³⁰Al in Elliott's model with spin–orbit coupling and pairing: Casimir bounds

³⁰Al is modelled as five protons and nine neutrons in the sd shell, a finite basis of six oscillator orbitals, outside ¹⁶O. In MeV,
H = −0.05 Q·Q − Σl·s − 0.4 P,
where Q = Σ √(16π/5) r²Y₂ is Elliott's quadrupole operator within the shell (oscillator length 1), Σl·s is the spin–orbit coupling, and P is isovector pairing, which has the eigenvalue 6 on one fully coherent L = S = 0 pair. Bound the ground-state energy E.

Bounds are rounded outwards (lower ones down, upper ones up). Gaps come from the printed numbers.

E is at least the sum of the terms' separate minima, which group theory bounds. Q·Q = 4C − 3L(L + 1) ≤ 4C, with the SU(3) Casimir C = λ² + μ² + λμ + 3λ + 3μ. The orbital symmetry is a Young diagram of 14 boxes, with at most four columns (for the four spin–isospin states), the first two holding at least 9. Its greatest C comes from giving its rows to orbitals (n_z, n_x, n_y) in an extreme order, with λ = Σ(n_z − n_x) and μ = Σ(n_x − n_y). For [4 4 3 2 1],
4·(2,0,0) + 4·(1,1,0) + 3·(0,2,0) + 2·(1,0,1) + (0,1,1) = (14, 11, 3), so (λ, μ) = (3, 8) and C = 130.
Another order gives 4·(2,0,0) + 4·(1,1,0) + 3·(1,0,1) + 2·(0,2,0) + (0,1,1) = (15, 9, 4), so (λ, μ) = (6, 5) and C = 124.
The best eight of the 13 diagrams are:
diagram | quanta | (λ, μ) | C | −0.2 C
[4 4 3 2 1] | (14, 11, 3) | (3, 8) | 130 | −26
[4 4 2 2 2] | 4·(2,0,0) + 4·(1,1,0) + 2·(1,0,1) + 2·(0,2,0) + 2·(0,1,1) = (14, 10, 4) | (4, 6) | 106 | −21.2
[4 3 3 3 1] | 4·(2,0,0) + 3·(1,1,0) + 3·(1,0,1) + 3·(0,2,0) + (0,1,1) = (14, 10, 4) | (4, 6) | 106 | −21.2
[4 4 3 1 1 1] | 4·(2,0,0) + 4·(1,1,0) + 3·(1,0,1) + (0,2,0) + (0,1,1) + (0,0,2) = (15, 7, 6) | (8, 1) | 100 | −20
[4 3 3 2 2] | 4·(2,0,0) + 3·(1,1,0) + 3·(0,2,0) + 2·(1,0,1) + 2·(0,1,1) = (13, 11, 4) | (2, 7) | 94 | −18.8
[4 4 2 2 1 1] | 4·(2,0,0) + 4·(1,1,0) + 2·(1,0,1) + 2·(0,2,0) + (0,1,1) + (0,0,2) = (14, 9, 5) | (5, 4) | 88 | −17.6
[4 3 3 2 1 1] | 4·(2,0,0) + 3·(1,1,0) + 3·(1,0,1) + 2·(0,2,0) + (0,1,1) + (0,0,2) = (14, 8, 6) | (6, 2) | 76 | −15.2
[3 3 3 3 2] | 3·(2,0,0) + 3·(1,1,0) + 3·(1,0,1) + 3·(0,2,0) + 2·(0,1,1) = (12, 11, 5) | (1, 6) | 64 | −12.8

Next, l·s is 1 in d5/2, 0 in s1/2 and −3/2 in d3/2. Filling in that order with protons and with neutrons, Σl·s ≤ [5·1] + [6·1 + 2·0 + 1·(−3/2)] = 19/2. The SO(5) quasi-spin Casimir gives P = (14 − v)(16 − v)/8 + [t(t + 1) − T(T + 1)]/2, when v nucleons of isospin t are unpaired. For T ≥ 2, its greatest values are 22 at (v, t, T) = (0, 0, 3), 19 at (2, 1, 2), 18 at (2, 0, 2), 16 at (2, 1, 3) and 15 at (4, 2, 2). Together, E ≥ −26 − 1·(19/2) − 0.4·22 = −44.3 MeV.

The density-matrix conditions DQG (⟨O†O⟩ ≥ 0 for O quadratic in the nucleon operators) and T1, T2 (⟨O†O + OO†⟩ ≥ 0 for cubic O), averaged over isospin with ⟨T²⟩ ≥ 6, treat the terms together. The caps Q·Q ≤ 520, Σl·s ≤ 19/2 and P ≤ 22 can be added to them. Gaps to the best upper bound are shares of the quadrupole energy's cap, 26 MeV, and the relaxations' means are uncertified.
method | bound | gap | ⟨Q·Q⟩ | ⟨Σl·s⟩ | ⟨P⟩ | time
separate minima | ≥ −44.30 | 50% | – | – | – | –
DQG | ≥ −52.30 | 81% | 840.56 | 0.57 | 24.23 | 90 ms
DQG, caps | ≥ −40.62 | 36% | 520.00 | 6.14 | 21.18 | 90 ms
DQG, T1, T2 | ≥ −38.28 | 27% | 562.98 | 2.87 | 18.14 | 0.8 s
DQG, T1, T2, caps | ≥ −37.84 | 25% | 520.00 | 4.18 | 19.15 | 0.8 s
Hartree–Fock | ≤ −27.67 | – | 428.71 | 2.84 | 8.49 | 0.4 s
diagonalization | ≤ −31.23 | – | 484.86 | 2.67 | 10.81 | 3 s

The DQG optimum exceeds Q·Q's cap by 320.56 and P's cap by 2.23. Adding one cap alone raises its bound to −40.62 for Q·Q and −51.61 for P, and the other changes nothing to these digits. With T1 and T2, the optimum exceeds Q·Q's cap by 42.98. Bounding only the mean of T² admits states of lower isospin, for which these caps needn't hold. In the best trial state, the terms fall short of their caps by 0.05·(520 − 484.86) ≈ 1.76 MeV (Q·Q), 1·(9.5 − 2.67) ≈ 6.83 MeV (Σl·s) and 0.4·(22 − 10.81) ≈ 4.48 MeV (P). In all, −37.84 ≤ E ≤ −31.23 MeV, with the lower bound from the row for DQG, T1, T2 and caps, whose own certificate isn't printed. Since no other term can pass its cap, the ground state has ⟨Q·Q⟩ ≥ (31.23 − 1·(19/2) − 0.4·22)/0.05 ≥ 258.